Casimir bounds for a Heisenberg magnet on an infinite ladder with crossed diagonals

Site i has spin sᵢ and spin vector Sᵢ (ħ = 1). H is the sum of h over all shifts of the site numbers by multiples of 2. Enclose the ground-state energy per cell, e₀, for
  (a) h = 5S₁·S₂ + 5S₁·S₃ + S₁·S₄ + S₂·S₃ + S₂·S₄, with all spins 1
  (b) h = S₁·S₂ + S₁·S₃ + 3S₁·S₄ + 3S₂·S₃ + S₂·S₄, with all spins 2
  (c) h = S₁·S₂ + 3S₁·S₃ + 2S₁·S₄ + 2S₂·S₃ + 3S₂·S₄, with all spins 3/2

(a) Giving each term its own lowest eigenvalue, e₀ ≥ −26. Larger blocks can do better, and the addition of angular momenta solves some of them. Translates of a term count as the same term.

If the spins of two groups of sites add up to p ≥ q, the scalar product of their spin vectors is at least −q(p + 1). Allowing stars (a site with some of its neighbours), write h as the sum of the left sides in
  2S₁·S₂ ≥ −2·1·2 = −4
  2S₃·(S₁ + S₄ + S₅) ≥ −2·1·4 = −8
  (1/2)S₃·(S₁ + S₂ + S₄ + S₅ + S₆) ≥ −(1/2)·1·6 = −3
  (1/2)S₄·(S₁ + S₂ + S₃ + S₅ + S₆) ≥ −3
The shared terms add up: 2 + 2 + 1/2 + 1/2 = 5 for S₁·S₂; 2·2 + (1/2)·2 = 5 for S₁·S₃; 1/2 + 1/2 = 1 for S₂·S₃, S₁·S₄; (1/2)·2 = 1 for S₂·S₄. So e₀ ≥ −18.

Over all pairs of a group with total spin S, Σ Sᵢ·Sⱼ = [S(S+1) − Σ sᵢ(sᵢ+1)]/2. Allowing fully connected groups, write h as the sum of the left sides in
  S₁·S₂ ≥ −1·2 = −2
  2S₃·(S₁ + S₄ + S₅) ≥ −8
  S₁·S₂ + S₁·S₃ + S₁·S₄ + S₂·S₃ + S₂·S₄ + S₃·S₄ ≥ (0 − 4·2)/2 = −4
Here 1 + 2 + 1·2 = 5 for S₁·S₂; 2·2 + 1 = 5 for S₁·S₃. So e₀ ≥ −14. Allowing bipartite blocks (two groups with every bond between them) gains nothing.

For an upper bound, take the state, repeated every four sites, with
  S₄ + S₅ (spin 2) and S₃ + S₆ (spin 2) coupled to spin 0, with scalar product −6
In a group of sites at its largest spin p, Sᵢ acts as sᵢ/p times the group's spin, and an inner bond gives sᵢsⱼ. A bond between separate factors of the state gives ⟨Sᵢᶻ⟩⟨Sⱼᶻ⟩. Two cells give e₀ ≤ [5·(−3/2) + 5·(−3/2) + 5·(−3/2) + 1 + 1 − 3/2]/2 = −11.

Hence −14 ≤ e₀ ≤ −11, a gap of 27% of the trial energy's depth below the spectrum's mean (at 0). A ring of 8 sites gives −12.669 (uncertified).

(b) Term by term, e₀ ≥ −54.

Allowing stars, write h as the sum of the left sides in
  2S₃·(S₂ + S₆) ≥ −2·2·5 = −20
  (1/2)S₃·(S₁ + S₂ + S₄ + S₅ + S₆) ≥ −(1/2)·2·11 = −11
  (1/2)S₄·(S₁ + S₂ + S₃ + S₅ + S₆) ≥ −11
Here 2 + 1/2 + 1/2 = 3 for S₂·S₃, S₁·S₄; (1/2)·2 = 1 for S₁·S₃, S₂·S₄; 1/2 + 1/2 = 1 for S₁·S₂. So e₀ ≥ −42.

Allowing fully connected groups, write h as the sum of the left sides in
  2S₃·(S₂ + S₆) ≥ −20
  (1/4)S₃·(S₁ + S₂ + S₅ + S₆) ≥ −(1/4)·2·9 = −9/2
  (1/4)S₄·(S₁ + S₂ + S₅ + S₆) ≥ −9/2
  (1/2)[S₁·S₂ + S₁·S₃ + S₁·S₄ + S₂·S₃ + S₂·S₄ + S₃·S₄] ≥ (1/2)(0 − 4·6)/2 = −6
Here 2 + 1/4 + 1/4 + 1/2 = 3 for S₂·S₃, S₁·S₄; (1/4)·2 + 1/2 = 1 for S₁·S₃, S₂·S₄; (1/2)·2 = 1 for S₁·S₂. So e₀ ≥ −35. Allowing bipartite blocks gains nothing.

For an upper bound, take the state, repeated every four sites, with
  S₁ᶻ = S₂ᶻ = 2, S₃ᶻ = S₄ᶻ = −2
Two cells give e₀ ≤ [2·2 + 2·(−2) + 3·2·(−2) + 3·2·(−2) + 2·(−2) + (−2)·(−2) + (−2)·2 + 3·(−2)·2 + 3·(−2)·2 + (−2)·2]/2 = −28.

Hence −35 ≤ e₀ ≤ −28, a gap of 25% of the trial energy's depth below the spectrum's mean (at 0).

(c) Term by term, e₀ ≥ −165/4.

Allowing stars, write h as the sum of the left sides in
  S₃·(S₁ + S₅) ≥ −(3/2)·4 = −6
  (1/2)S₃·(S₁ + S₂ + S₄ + S₅ + S₆) ≥ −(1/2)·(3/2)·(17/2) = −51/8
  S₄·(S₁ + S₂ + S₅ + S₆) ≥ −(3/2)·7 = −21/2
  (1/2)S₄·(S₁ + S₂ + S₃ + S₅ + S₆) ≥ −51/8
Here 1·2 + (1/2)·2 = 3 for S₁·S₃, S₂·S₄; 1/2 + 1 + 1/2 = 2 for S₂·S₃, S₁·S₄; 1/2 + 1/2 = 1 for S₁·S₂. So e₀ ≥ −117/4 = −29.25.

Allowing fully connected groups, write h as the sum of the left sides in
  (5/4)S₃·(S₁ + S₂ + S₅ + S₆) ≥ −(5/4)·(3/2)·7 = −105/8
  S₄·(S₂ + S₆) ≥ −6
  (1/4)S₄·(S₁ + S₂ + S₅ + S₆) ≥ −(1/4)·(3/2)·7 = −21/8
  (1/2)[S₁·S₂ + S₁·S₃ + S₁·S₄ + S₂·S₃ + S₂·S₄ + S₃·S₄] ≥ (1/2)(0 − 4·(15/4))/2 = −15/4
Here (5/4)·2 + 1/2 = 3 for S₁·S₃; 5/4 + 1/4 + 1/2 = 2 for S₂·S₃, S₁·S₄; 1·2 + (1/4)·2 + 1/2 = 3 for S₂·S₄; (1/2)·2 = 1 for S₁·S₂. So e₀ ≥ −51/2 = −25.5. Allowing bipartite blocks gains nothing.

For an upper bound, take the state, repeated every four sites, with
  S₁ᶻ = S₂ᶻ = −3/2, S₃ᶻ = S₄ᶻ = 3/2
Two cells give e₀ ≤ [(−3/2)·(−3/2) + 3·(−3/2)·(3/2) + 2·(−3/2)·(3/2) + 2·(−3/2)·(3/2) + 3·(−3/2)·(3/2) + (3/2)·(3/2) + 3·(3/2)·(−3/2) + 2·(3/2)·(−3/2) + 2·(3/2)·(−3/2) + 3·(3/2)·(−3/2)]/2 = −81/4 = −20.25.

Hence −25.5 ≤ e₀ ≤ −20.25, a gap of 26% of the trial energy's depth below the spectrum's mean (at 0).